Free energy of the Ising antiferromagnet in a field on the bilayer triangular lattice

The infinite bilayer triangular lattice has sites A and B in each cell (x,y). The bonds are A–A(1,0), A–A(0,1), A–A(1,−1), A–B, B–B(1,0), B–B(0,1), B–B(1,−1) and their translates, where a bare letter means cell 0. Each site has a spin + or −, and δᵢⱼ is 1 for equal spins and 0 otherwise, while uᵢ is 1 for + and 0 for −. The Boltzmann weight has a factor (4/5)^δᵢⱼ for each bond and 2^uᵢ for each site. Up to a shift of the energy's zero, that is H = −ΣJσᵢσⱼ − hΣσᵢ with βJ = −0.112 and βh = 0.347. Z sums these weights on a box of N sites with free boundaries. Bound p = lim (ln Z)/N, which is −βf per site.

Bounds are rounded outwards (lower ones down, upper ones up). Gaps and percentages come from the printed numbers.

Give the states +, − independent probabilities (3/5, 2/5) on every site. By Gibbs–Bogoliubov, p is at least any state's entropy plus its mean log weight, here 0.6730 + (91/50) ln(4/5) + (3/5) ln 2, so p ≥ 0.6827.

Order the sites by y, then x, then letter, and write the weight as a product of one factor W per site, which depends on that site and on a few earlier ones, its shield. Summing over the last site turns its W into a number R(shield), and so on backwards, so each site multiplies Z by between min R and max R. Moving a positive factor from some sites in one W to their translates in another leaves p unchanged, and can make R more even. Each site is numbered 0, and its shield 1, 2, … is the first k of its list, but always includes those before the semicolon, with which it interacts.
A: A(−1,0), A(1,−1), A(0,−1); B(−1,0), A(2,−1), B(1,−1), B(0,−1), B(2,−1), A(3,−1), A(−2,0), B(3,−1)
B: A, B(−1,0), B(1,−1), B(0,−1); B(2,−1), A(−1,0), A(2,−1), B(3,−1), B(−2,0), A(1,−1), A(3,−1)

With nothing moved, only the sites that interact with site 0 matter.
A: W = (4/5)^(δ₀₁ + δ₀₂ + δ₀₃) · 2^u₀, so R(+++) = 128/125 + 1 = 253/125, R(++−) = R(+−+) = R(−++) = 32/25 + 4/5 = 52/25, R(+−−) = R(−+−) = R(−−+) = 8/5 + 16/25 = 56/25, R(−−−) = 2 + 64/125 = 314/125.
B: W = (4/5)^(δ₀₁ + δ₀₂ + δ₀₃ + δ₀₄) · 2^u₀, so R(++++) = 512/625 + 1 = 1137/625, R(+++−) = R(++−+) = R(+−++) = R(−+++) = 128/125 + 4/5 = 228/125, R(+−−−) = R(−+−−) = R(−−+−) = R(−−−+) = 8/5 + 64/125 = 264/125, R(−−−−) = 2 + 256/625 = 1506/625, and otherwise R = 48/25.
Hence 253/125 × 1137/625 ≤ e^(2p) ≤ 314/125 × 1506/625, and 0.651 ≤ p ≤ 0.901.

At k = 3, move factors from 1 of A to 0 of A; 2 of A to 0 of A; 3 of A to 0 of A; 1 of B to 0 of A; 2 of B to 0 of B and 4 of B to 0 of B.
A: W = (4/5)^(δ₀₁ + δ₀₂ + δ₀₃) · 2^u₀ · (19/20)^(3u₀ − u₁ − u₂ − u₃) · (13/14)^u₀, so R(+++) = 0.951 + 1.166 = 2.117, R(++−) = R(+−+) = R(−++) = 1.1291 + 0.8864 ≈ 2.016, R(+−−) = R(−+−) = R(−−+) = 1.341 + 0.674 = 2.015, R(−−−) = 1.592 + 0.512 = 2.104.
B: W = (4/5)^(δ₀₁ + δ₀₂ + δ₀₃ + δ₀₄) · 2^u₀ · (14/13)^(−2u₀ + u₁ + u₂ + u₄), so R(++++) = 2.131, R(+++−) = R(+−++) = R(−+++) = 1.952, R(++−+) = 2.102, R(++−−) = R(+−−+) = R(−+−+) = 2.022, R(+−+−) = R(−++−) = R(−−++) = 1.189 + 0.689 = 1.878, R(+−−−) = R(−+−−) = R(−−−+) = 2.037, R(−−+−) = 1.892, R(−−−−) = 1.724 + 0.410 = 2.134.
Hence, rounding outwards, 2.014 × 1.877 ≤ e^(2p) ≤ 2.118 × 2.135, and 0.664 ≤ p ≤ 0.755.

Next, arbitrary moved factors are optimized for each side separately, the lower one by a local search. The upper bound is then the Markov entropy decomposition, which replaces the entropy per site by that of a site given its shield. Gaps are relative to Δ = p − 0.6492, the gain over uniformly random states, which is 0.0518 at the midpoint of the best bounds.
k | shield states | p ≥ | p ≤ | gap/Δ | time
3 | 24 | 0.690 | 0.719 | 56% | 0.1 s
4 | 32 | 0.690 | 0.715 | 48% | 0.2 s
5 | 64 | 0.693 | 0.708 | 29% | 0.2 s
6 | 128 | 0.695 | 0.708 | 25% | 0.3 s
7 | 256 | 0.6992 | 0.7028 | 6.9% | 0.4 s
8 | 512 | 0.6996 | 0.7023 | 5.2% | 0.4 s
9 | 1,024 | 0.7000 | 0.7019 | 3.7% | 1 s
10 | 2,048 | 0.70070 | 0.70122 | 1.0% | 5 s
11 | 4,096 | 0.70077 | 0.70117 | 0.77% | 23 s

Adding A(−2,0) for A and A(1,−1) for B at k = 10 divides the gap by 3.7, while adding B(−1,0) for A at k = 4 removes 14% of it. The Bethe approximation, 0.7029, lies 3.3% of Δ above the best upper bound. At k = 8, the upper bound is 0.901 with nothing moved, 0.7524 with one-site factors, 0.7028 with pairs, 0.7024 with triples and 0.7023 with four-site factors, as with all factors.

The local distribution that attains the k = 11 upper bound has, uncertified, ⟨δᵢⱼ⟩ = 0.472 and ⟨uᵢ⟩ = 0.593, against 0.520 and 0.600 in the product state. With the weight 2^(uᵢ) changed to w^(uᵢ), the bounds on p are these.
w | product state ≥ | k = 8 ≥ | k = 8 ≤
5/4 | 0.417 | 0.4356 | 0.4386
3/2 | 0.516 | 0.5345 | 0.5374
5/3 | 0.576 | 0.5937 | 0.5965
2 | 0.682 | 0.6996 | 0.7023
5/2 | 0.819 | 0.8353 | 0.8377
3 | 0.935 | 0.9510 | 0.9532
5 | 1.285 | 1.2978 | 1.2993